Three spinless fermions in a quartic double well, in one dimension

Three spinless fermions (ħ = m = 1) move in the continuum on the whole line, in the potential v(x) = 0.1x⁴ − 0.8x². They have the Gaussian repulsion w(r) = 4 exp(−4r²). E is the lowest level, and E′ the second level.

Bounds, including those on v, orbital energies and Onsager's cost, are rounded outwards (lower ones down, upper ones up). Gaps come from the printed numbers.

Cutting the line at ±5 with Neumann conditions can only lower E, and v ≥ 42.500 outside. With one, two or three particles out there, their repulsion dropped and the rest bounded as below, the energy is at least −1.563 + 42.500 = 40.937, −0.817 + 2 × 42.500 = 84.183 or 3 × 42.500 = 127.500. So a lower bound for |x| < 5 holds on the whole line, up to 40.937.

Inside the cuts, orbitals 1 to 7 have energies of at least −0.817, −0.749, 0.307, 0.950, 1.931, 3.019, 4.226. Dropping w gives E ≥ −0.817 − 0.749 + 0.307 = −1.259.

Onsager: w is positive definite, so the three particles with countercharges 0.5, 0.3 and 0.5 at −2, 0 and 2 have energy ≥ 0, self-terms included. In place of their repulsion, v gains 0.5w(|x + 2|) + 0.3w(|x|) + 0.5w(|x − 2|), at a cost of ½(3 + 0.5² + 0.3² + 0.5²)w(0) + 0.3w(2) + 0.25w(4) ≤ 7.181. The new levels inside the cuts give E ≥ 0.006 + 0.177 + 1.102 − 7.181 = −5.896, worse than dropping w.

A preliminary trial state gives E ≤ −1.09. Bazley's inequality w ≥ P[P(w + c)⁻¹P]⁻¹P − c holds for any projection P and shift c > 0. If P keeps the orbital products with energy under the cutoff −1.09 + 3c, all others stay at or above −1.09, and a finite matrix gives the bound. Projected singly, the pairs in the orbitals (1,2,3), even or odd under exchange, would trade means for harmonic means:
pair | number | ⟨w⟩ | 1/⟨1/(w + 0.3)⟩ − 0.3
(1,2) odd | 1 | 0.770 − 0.767 ≈ 0.003 | 0.001
(1,3) odd | 1 | 0.433 − 0.347 ≈ 0.086 | 0.023
(2,3) odd | 1 | 0.372 − 0.272 ≈ 0.100 | 0.028
First order is about −1.259 + 0.003 + 0.086 + 0.100 ≈ −1.070. The cutoff −0.19 keeps two states and gives −1.202. The best trial state's main configurations in the first eight orbitals have these uncertified weights.
orbitals | energy | in that matrix's lowest state | in the best trial state
(1,2,3) | −0.817 − 0.749 + 0.307 = −1.259 | 1.0000 | 0.9934
(1,3,4) | −0.817 + 0.307 + 0.950 = 0.440 | left out | 0.0014
(2,3,5) | −0.749 + 0.307 + 1.931 = 1.489 | left out | 0.0010
(1,4,5) | −0.817 + 0.950 + 1.931 = 2.064 | left out | 0.0009
(1,2,5) | −0.817 − 0.749 + 1.931 = 0.365 | left out | 0.0009
(2,4,6) | −0.749 + 0.950 + 3.019 = 3.220 | left out | 0.0005
(1,2,7) | −0.817 − 0.749 + 4.226 = 2.660 | left out | 0.0004
all others | – | under 0.0005 | 0.0015

Rayleigh–Ritz with walls at ±5 gives upper bounds, and gaps are relative to w's effect, 0.159.
c | cutoff | Neumann states | lower | upper | gap | time
0.3 | −0.19 | 2 | −1.21 | −1.06 | 94% | 30 ms
0.7 | 1.01 | 5 | −1.172 | −1.074 | 62% | 30 ms
1.5 | 3.41 | 16 | −1.139 | −1.086 | 33% | 30 ms
3 | 7.91 | 51 | −1.116 | −1.094 | 14% | 30 ms
7 | 19.91 | 255 | −1.1018 | −1.0988 | 1.9% | 60 ms
15 | 43.91 | 1177 | −1.099730 | −1.099645 | 0.053% | 0.86 s
So −1.099730 ≤ E ≤ −1.099645. The trial state has ⟨Σw⟩ ≈ 0.133 and largest natural occupations 0.999, 0.998, 0.997, 0.002.

The same method encloses the other states.
state | bound without w (inside the cuts) | main orbitals and weight | lower | upper | minus E
second level | −0.616 | (1,2,4), 99% | −0.36747 | −0.36732 | [0.732175, 0.732410]
third level | 0.365 | (1,2,5), 99% | 0.65129 | 0.65148 | [1.750935, 1.751210]

Other repulsions give:
w | E | E′ − E
0.4 exp(−4r²) | [−1.23964, −1.23961] | [0.65326, 0.65333]
exp(−4r²) | [−1.21315, −1.21305] | [0.66784, 0.66809]
2 exp(−4r²) | [−1.17217, −1.17187] | [0.69062, 0.69137]
6 exp(−4r²) | [−1.0390, −1.0377] | [0.7661, 0.7694]